Quantum bond vibrations in a C₁₉H₁₅ skeleton with one seven-membered ring and two eight-membered rings

In a Su–Schrieffer–Heeger model without Coulomb terms, 19 π electrons in all, each of spin ½, move on 19 carbon atoms, bonded along 1–2–3–4–5–6–7–8–1, 4–13–12–11–10–9–5, 9–19–18–17–16–15–14–10. The one-electron matrix h has −t on each of the 21 bonds, and each t is the coordinate of its own untruncated oscillator, with the potential (t − 1)²/κ and the quantum ω. In units of an unstrained bond's hopping, κ = 0.4 and ω = 0.1. Enclose the ground energy E, counted from the free oscillators' zero-point energy.

Bounds are rounded outwards (lower ones down, upper ones up), and both terms of a bond's energy are rounded so as to lower it. The tables' gaps come from the printed numbers.

At t = 1, det(x + h) = x(x + 1)(x² − 3)(x⁶ − 2x⁵ − 6x⁴ + 12x³ + 6x² − 15x + 3)(x⁹ + x⁸ − 9x⁷ − 7x⁶ + 26x⁵ + 15x⁴ − 26x³ − 10x² + 4x + 1). The occupied Hückel levels are −2.393, −1.994, −1.732, −1.599, −1.549, −1.296, −1.215, −0.394, −0.230, 0, the last singly, which before rounding give −24.803. A Lewis structure that doubles 1–8, 3–4, 5–9, 6–7, 10–11, 12–13, 14–15, 16–17, 18–19, at t = 1.4, gives E ≤ −9·2.4 = −21.6.

At any geometry the electrons' energy is at least −tr|X|, with X = h − μ, and tr|X| ≤ tr(A + XA⁻¹X)/2 for every matrix A > 0. That is quadratic in the t's, so H lies above a set of softened harmonic oscillators. For μ = 0 and a diagonal A, each atom adds −A/2. A bond gains −ct², with c the mean of 1/A on its two atoms, and its ground energy is −c/(1 − κc) + (ω/2)(√(1 − κc) − 1).
A = 1.9, as in McClelland's bound, gives E ≥ −19·0.95 − 21(0.6667 + 0.0056) = −32.1683. Better, take A = 1.8 on the 15 atoms with two bonds and 2.2 on the four atoms with three bonds:
twelve bonds of type 2–2: c = 5/9, 1 − κc = 7/9, energy −0.7143 − 0.006
six bonds of type 2–3: c = 50/99, 1 − κc = 79/99, energy −0.633 − 0.0054
three bonds of type 3–3: c = 5/11, 1 − κc = 9/11, energy −0.5556 − 0.0048
So E ≥ −(15·1.8 + 4·2.2)/2 − 12·0.7203 − 6·0.6384 − 3·0.5604 = −32.0552.

From above, relaxing the bonds to t = 1 + κp, with p the bond order, moves the levels to −2.92, −2.46, −2.17, −1.99, −1.92, −1.60, −1.52, −0.52, −0.33, 0.01, at an elastic cost of 3.033. From the unrounded levels, that determinant gives E ≤ −27.811, and mixing in states with one phonon and one electron–hole pair gives E ≤ −27.869 (30 ms). The tables give upper minus lower bound relative to the upper bound's gain over Hückel, here 3.066. The choice A = |X|, with μ at the Fermi level, makes the inequality exact at one geometry, but here μ lies on the half-filled level, so |X| is singular. The first two rows are worked above, and the last bound is a separate certificate with a full matrix A.
A | E ≥ | gap
a number | −32.1683 | 140%
by number of bonds | −32.0552 | 137%
optimized (10 ms) | −28.191 | 11%

The optimized A leaves frequencies of 0.54 to 0.90 times ω. Against the determinant it loses 0.380, 27% of that in the potential's minimum and 73% in zero-point energy, while the phonon admixture gains 0.058. Uncertified:
bonds | relaxed t | mean t in the lower bound
1–2, 15–16 | 1.21 | 1.22
1–8, 2–3, 14–15, 16–17 | 1.29 | 1.28
3–4, 10–14 | 1.20 | 1.20
4–5, 9–10 | 1.16 | 1.16
4–13, 10–11 | 1.25 | 1.24
5–6, 9–19 | 1.19 | 1.19
5–9 | 1.26 | 1.25
6–7, 18–19 | 1.30 | 1.29
7–8, 17–18 | 1.20 | 1.21
11–12, 12–13 | 1.25 | 1.25

one change | range of relaxed t | E ≥, optimized A | E ≤ | gap
ω = 0.03 | as above | −27.978 | −27.830 | 4.9%
ω = 0.3 | as above | −28.685 | −27.957 | 23%
ω = 0.5 | as above | −29.116 | −28.028 | 34%
ω = 1 | as above | −30.066 | −28.161 | 57%
κ = 0.1 | 1.04 to 1.07 | −25.688 | −25.568 | 16%
κ = 0.2 | 1.08 to 1.14 | −26.529 | −26.334 | 13%
κ = 0.3 | 1.12 to 1.22 | −27.362 | −27.101 | 11%
κ = 1.2 | 1.44 to 2.02 | −34.869 | −34.118 | 8.1%
κ = 1.5 | 1.51 to 2.31 | −37.436 | −36.517 | 7.8%